The vorticity at which a superconducting disc nucleates in a non-uniform field

The linearized Ginzburg–Landau operator H = (−i∇ − A)² acts on the continuum disc r < 1, with ∂ψ/∂r = −2ψ at r = 1. The field is B = 2 − 8r², so A_φ = r − 2r³. Which angular factor e^(imφ) has the lowest level E, and what is E?

Bounds are rounded outwards (lower ones down, upper ones up). Gaps come from the printed numbers.

The enclosed flux is Φ = r² − 2r⁴ quanta, and sector m has the potential (m − Φ)²/r². Since −1 ≤ Φ ≤ 0.125, any m < −1 or m > 1 has a higher potential everywhere than the nearer of those two, and can't be lowest. Put x = r² and write the radial function as r^|m| f(x). For f > 0 obeying the boundary conditions, a sector's lowest level lies within the range of Hf/f (Barta). When its numerator and denominator are expanded in x^j(1 − x)^(n − j), with n the larger degree, Hf/f is a weighted mean of the ratios of their coefficients. Numerical solutions suggest separating the sectors at 6.

m = 0: Hf = −4x f″ − 4f′ + (x − 4x² + 4x³)f, with f′(1) = −f(1).
  f = 2 − x, f′ = −1,
  Hf/f = (4 + 2x − 9x² + 12x³ − 4x⁴)/(2 − x).
The ratios are 4/2 ≈ 2.00, 18/7 ≈ 2.57, 21/9 ≈ 2.33, 16/5 ≈ 3.20, 5/1 ≈ 5.00, all below 6.

m = −1: Hf = −4x f″ − 8f′ + (2 − 3x − 4x² + 4x³)f, with f′(1) = −(3/2)f(1).
  f = 5 − 3x, f′ = −3,
  Hf/f = (34 − 21x − 11x² + 32x³ − 12x⁴)/(5 − 3x).
The ratios are 34/5 ≈ 6.80, 115/17 ≈ 6.76, 130/21 ≈ 6.19, 83/11 ≈ 7.55, 22/2 ≈ 11.00, all above 6.

m = 1: Hf = −4x f″ − 8f′ − (2 − 5x + 4x² − 4x³)f, with f′(1) = −(3/2)f(1).
  f = 7 − 8x + 4x² − x³, f′ = −8 + 8x − 3x²,
  Hf/f = (50 − 45x − 28x² + 82x³ − 53x⁴ + 20x⁵ − 4x⁶)/(7 − 8x + 4x² − x³).
The ratios are 50/7 ≈ 7.14, 255/34 ≈ 7.50, 497/69 ≈ 7.20, 520/75 ≈ 6.93, 325/46 ≈ 7.07, 123/15 ≈ 8.20, 22/2 ≈ 11.00, all above 6.

So the ground state has m = 0. Polynomials fitted to flatten Hf/f about the numerical energies, checked exactly, for it and for m = −1, which lies about 4.84 higher:
degree | E ≥ | E ≤ | m = −1 level ≥ | ≤ | E's gap/splitting | seconds
3 | 2.54 | 2.73 | 7.44 | 7.55 | 0.039 | 0.01
4 | 2.633 | 2.682 | 7.465 | 7.534 | 0.010 | 0.01
6 | 2.65946 | 2.65959 | 7.49902 | 7.49954 | 2.7e-5 | 0.02
8 | 2.6595232 | 2.6595313 | 7.4992768 | 7.4992865 | 1.7e-6 | 0.02

The candidate sectors' lowest levels are about 7.499 (m = −1), 2.660 (m = 0) and 7.673 (m = 1).

The lowest sector as B is scaled:
factor | m | lower | upper
0.3 | 0 | 2.5674 | 2.5675
0.55 | 0 | 2.5890 | 2.5891
0.85 | 0 | 2.6315 | 2.6316
1 | 0 | 2.6595 | 2.6596
1.1 | 0 | 2.6806 | 2.6807